Pairing of 21 active electrons in levels of a periodic 6×6 tight-binding lattice: quasi-spin bounds

Above two frozen levels, the model keeps six levels at ε = 0, 1, 2, 3, 4, 5 (in model units), with room for 4, 4, 10, 4, 4, 4 time-reversed pairs. Of the 21 electrons, one in level 4 stays unpaired (seniority 1), and its fixed energy 3 is left out. With p_j pairs in level j, and S₊ = Σ S_j₊ creating a pair in any state,
H = 2 p₂ + 4 p₃ + 6 p₄ + 8 p₅ + 10 p₆ − G S₊S₋, G = 0.8.
Bound the lowest energy E in this sector.

Bounds are rounded outwards (lower ones down, upper ones up), and the terms that go into them to the safe side. Gaps come from the printed numbers, unless stated otherwise.

Blocking leaves Ω = 4, 4, 10, 3, 4, 4 places for 10 pairs. The levels are quasi-spins 2, 2, 5, 3/2, 2, 2, with S_j₊S_j₋ = p_j(Ω_j − p_j + 1). The Fermi sea p = (4, 4, 2, 0, 0, 0) gives E ≤ 16 − 0.8·(4·1 + 4·1 + 2·9) = −4.8. The total quasi-spin is ≤ 29/2, so its Casimir gives S₊S₋ ≤ 10·20 = 200 and E ≥ 16 − 0.8·200 = −144. The state φ that attains 200 fills each level to 10/29, and has energy (10/29)·138 − 160 ≤ −112.4.

Cauchy–Schwarz. With weights w = 0.16, 0.16, 0.31, 0.11, 0.13, 0.13 of sum 1, S₊S₋ ≤ Σ S_j₊S_j₋/w_j, so H ≥ Σ f_j(p_j) with convex f_j:
f₁ = −(0.8/0.16) p(5 − p), increments −20.0, −10.0, 0, 10.0
f₂ = 2 p − (0.8/0.16) p(5 − p), increments −18.0, −8.0, 2.0, 12.0
f₃ = 4 p − (0.8/0.31) p(11 − p), increments −21.8, −16.6, −11.5, −6.3, …, 24.6
f₄ = 6 p − (0.8/0.11) p(4 − p), increments −15.8, −1.3, 13.3
f₅ = 8 p − (0.8/0.13) p(5 − p), increments −16.6, −4.3, 8.0, 20.3
f₆ = 10 p − (0.8/0.13) p(5 − p), increments −14.6, −2.3, 10.0, 22.3
The 10 smallest increments end at −8.0 (next: −6.3) and give p = (2, 2, 3, 1, 1, 1), so E ≥ −30 − 26 − 49.94 − 15.82 − 16.62 − 14.62 ≥ −153.0.

Schur complement. The state φ draws 10 of 29 places without replacement, so its energy variance is (10·19/28)·[940/29 − (138/29)²] ≤ 66.3. Orthogonal to φ the quasi-spin is ≤ 27/2, so S₊S₋ ≤ 9·19 and H ≥ 16 − 0.8·171 = −120.8. With φ's energy rounded down, the lower root of (−112.42 − E)(−120.8 − E) = 66.3 gives E ≥ −125.8.

Two-level pieces. Write H as a sum of five pieces, each with one step of the spectrum and a share of G, so that E is at least the sum of their minima. With q pairs above level k, a piece is tridiagonal in q, for two quasi-spins that Perron–Frobenius makes maximal.
k | piece | quasi-spins | q | lowest ≥
1 | 2 q − 0.144 S₊S₋ | 2, 25/2 | 6 to 10 | −12.40
2 | 2 q − 0.192 S₊S₋ | 4, 21/2 | 2 to 10 | −24.94
3 | 2 q − 0.184 S₊S₋ | 9, 11/2 | 0 to 10 | −30.37
4 | 2 q − 0.168 S₊S₋ | 21/2, 4 | 0 to 8 | −29.12
5 | 2 q − 0.112 S₊S₋ | 25/2, 2 | 0 to 4 | −20.47
Piece 1 has diagonal (−5.856, −6.016, −5.6, −4.608, −3.04) and off-diagonal −0.144·(√532, √864, √918, √640). Shifted by 12.40, its pivots are 6.54, 4.70, 2.99, 1.42, 0.0043 > 0.
Piece 5 has diagonal (−17.92, −15.584, −12.8, −9.568, −5.888) and off-diagonal −0.112·(√640, √918, √864, √532). Shifted by 20.47, its pivots are 2.55, 1.74, 1.04, 0.513, 1.6 > 0.
Summing all five, E ≥ −117.30.

Barta. No off-diagonal element of H is positive, so E is at least the least local energy Hψ/ψ of any ψ > 0. With the amplitude Π x_j^p_j on each placement of the 10 pairs, Hψ/ψ = Σ 2ε_j p_j − G[10 + (Σ p_j/x_j)(Σ (Ω_j − p_j) x_j)]. For x = 1, 0.9148, 0.8319, 0.7636, 0.7073, 0.6582, the five lowest of the 1,563 fillings p and the highest are
(0, 0, 0, 2, 4, 4): 84 − 0.8·(10 + 14.3517·16.7418) ≥ −116.22
(0, 0, 0, 3, 4, 3): 80 − 0.8·(10 + 14.142·16.6364) ≥ −116.22
(4, 4, 2, 0, 0, 0): 16 − 0.8·(10 + 10.7767·14.408) ≥ −116.22
(4, 0, 6, 0, 0, 0): 24 − 0.8·(10 + 11.2125·14.7396) ≥ −116.22
(0, 0, 7, 3, 0, 0): 46 − 0.8·(10 + 12.3433·15.6169) ≥ −116.22
(2, 4, 0, 0, 0, 4): 48 − 0.8·(10 + 12.4498·15.439) ≥ −113.77
So E ≥ −116.22.

The projected BCS state (S₁₊ + 0.91 S₂₊ + 0.84 S₃₊ + 0.77 S₄₊ + 0.71 S₅₊ + 0.65 S₆₊)¹⁰|blocked⟩/10! has a squared norm of about 406140, the t¹⁰ coefficient of (1 + t)⁴ (1 + 0.8281 t)⁴ (1 + 0.7056 t)¹⁰ (1 + 0.5929 t)³ (1 + 0.5041 t)⁴ (1 + 0.4225 t)⁴. It has ⟨p⟩ ≈ 1.78, 1.59, 3.57, 0.951, 1.13, 0.986 and, from unrounded values, Σ 2ε_j⟨p_j⟩ ≤ 42.056 and ⟨S₊S₋⟩ ≥ 196.6035, so E ≤ 42.056 − 0.8·196.6035 ≤ −115.226. Barta's least and greatest local energies Hψ/ψ for a converged ψ > 0 (1,563 components, 70 ms) give −115.230 ≤ E ≤ −115.229, with ⟨p⟩ ≈ 1.78, 1.60, 3.56, 0.949, 1.12, 0.992. That upper bound is a gain of 110.429 on the sea, of which this projected state misses 0.0027%.

The column G = 0.8 gives the gap from each lower bound above to −115.229, as a share of that gain. The other two use their own gains, and retuned, unrounded bounds.
method | G = 0.2 | G = 0.8 | G = 3.2 | time
Casimir | 158% | 26% | 5.9% | <1 ms
Cauchy–Schwarz | 57% | 34% | 26% | 80 ms
Schur | 133% | 9.6% | 0.067% | <1 ms
two-level pieces | 36% | 1.9% | 0.10% | 0.1 s
Barta | 17% | 0.90% | 0.051% | 0.1 s